Proving the ground-state spin of an octahedral d⁷ complex as the hopping varies

The cluster has seven orbitals and 11 electrons, with model parameters in eV:
- ion A: orbitals xz, yz, xy, z² and x²−y² at ε = −17.6, with z² and x²−y² raised by 2; U = 4, J = 0.6
- ligand L: orbitals z² and x²−y² at ε = 0; no interaction
Each atom has Σ εᵢnᵢ + U Σ nᵢ↑nᵢ↓, plus Kanamori's (U − 5J/2)nᵢnⱼ − 2J Sᵢ·Sⱼ + J(c†ᵢ↑c†ᵢ↓cⱼ↓cⱼ↑ + h.c.) for each pair of its orbitals. The hopping −t Σσ (c†ᵢσ cⱼσ + h.c.) has t = 1.7 for A(z²)–L(z²) and A(x²−y²)–L(x²−y²). Ligand orbitals are named after the d orbitals whose symmetry they share.

Let H(λ) be this Hamiltonian with every hopping multiplied by λ. E(S) is the finite model's lowest energy with 11 electrons and total spin S. Which spin is lowest at each point of 0.2 ≤ λ ≤ 0.6?

Lower bounds are rounded down, intervals where the spin is proved are rounded inwards, and those that contain a crossing outwards. Percentages come from the printed intervals.

Values on a grid prove nothing in between, but each E is a minimum of functions linear in λ, and so is concave. It therefore lies above the chord through any two lower bounds, between their points, and below the straight line ⟨H(λ)⟩ of any one trial state, whose slope is that state's hopping energy per unit λ. The lower bounds below come from verified Cholesky factorizations (the numbers of multiplets are 112 for S = 1/2 and 35 for S = 3/2; 0.07 s in all), and the lines from the lowest state at each point, rounded upwards.

λ | E(1/2) ≥ | line above E(1/2) | E(3/2) ≥ | line above E(3/2)
0.2 | −64.5404 | −64.2698 − 1.3525λ | −64.6574 | −64.5436 − 0.5681λ
0.32 | −64.7414 | −64.1107 − 1.9707λ | −64.7448 | −64.4612 − 0.886λ
0.35 | −64.8025 | −64.0671 − 2.1009λ | −64.7726 | −64.4359 − 0.9615λ
0.6 | −65.4374 | −63.6936 − 2.9061λ | −65.0851 | −64.1756 − 1.5156λ

The lines above E(1/2) from λ = 0.35 and 0.6 meet at λ ≈ 0.46386, at a height of −65.0416. The rival chord, under E(3/2), is at −64.9149 there and clears both ends too, so S = 1/2 on that whole interval. Between λ = 0.2 and 0.32, the chord under E(1/2) minus the line −64.5436 − 0.5681λ above E(3/2) goes from 0.11682 to −0.016008, which gives S = 3/2 from 0.2 up to 0.305. Between λ = 0.35 and 0.32, the chord under E(3/2) minus the line −64.0671 − 2.1009λ above E(1/2) goes from 0.029815 to −0.005412, which gives S = 1/2 from 0.35 down to 0.325. The points were chosen one at a time, each near the middle of a long stretch that was still open. Using every interval's chords and the lines from its two ends, they decide this much:

point added | proved | share of the range left open
0.2 and 0.6 | S = 3/2 on (0.2, 0.269); S = 1/2 on (0.409, 0.6) | 35%
0.35 | S = 3/2 on (0.2, 0.311); S = 1/2 on (0.328, 0.6) | 4.3%
0.32 | S = 3/2 on (0.2, 0.32288); S = 1/2 on (0.32333, 0.6) | 0.11%

The quartet and the doublet cross somewhere in 0.32288 ≤ λ ≤ 0.32333. At λ = 0.32 their lines' slopes are −0.886 and −1.9707, so raising λ favours the doublet.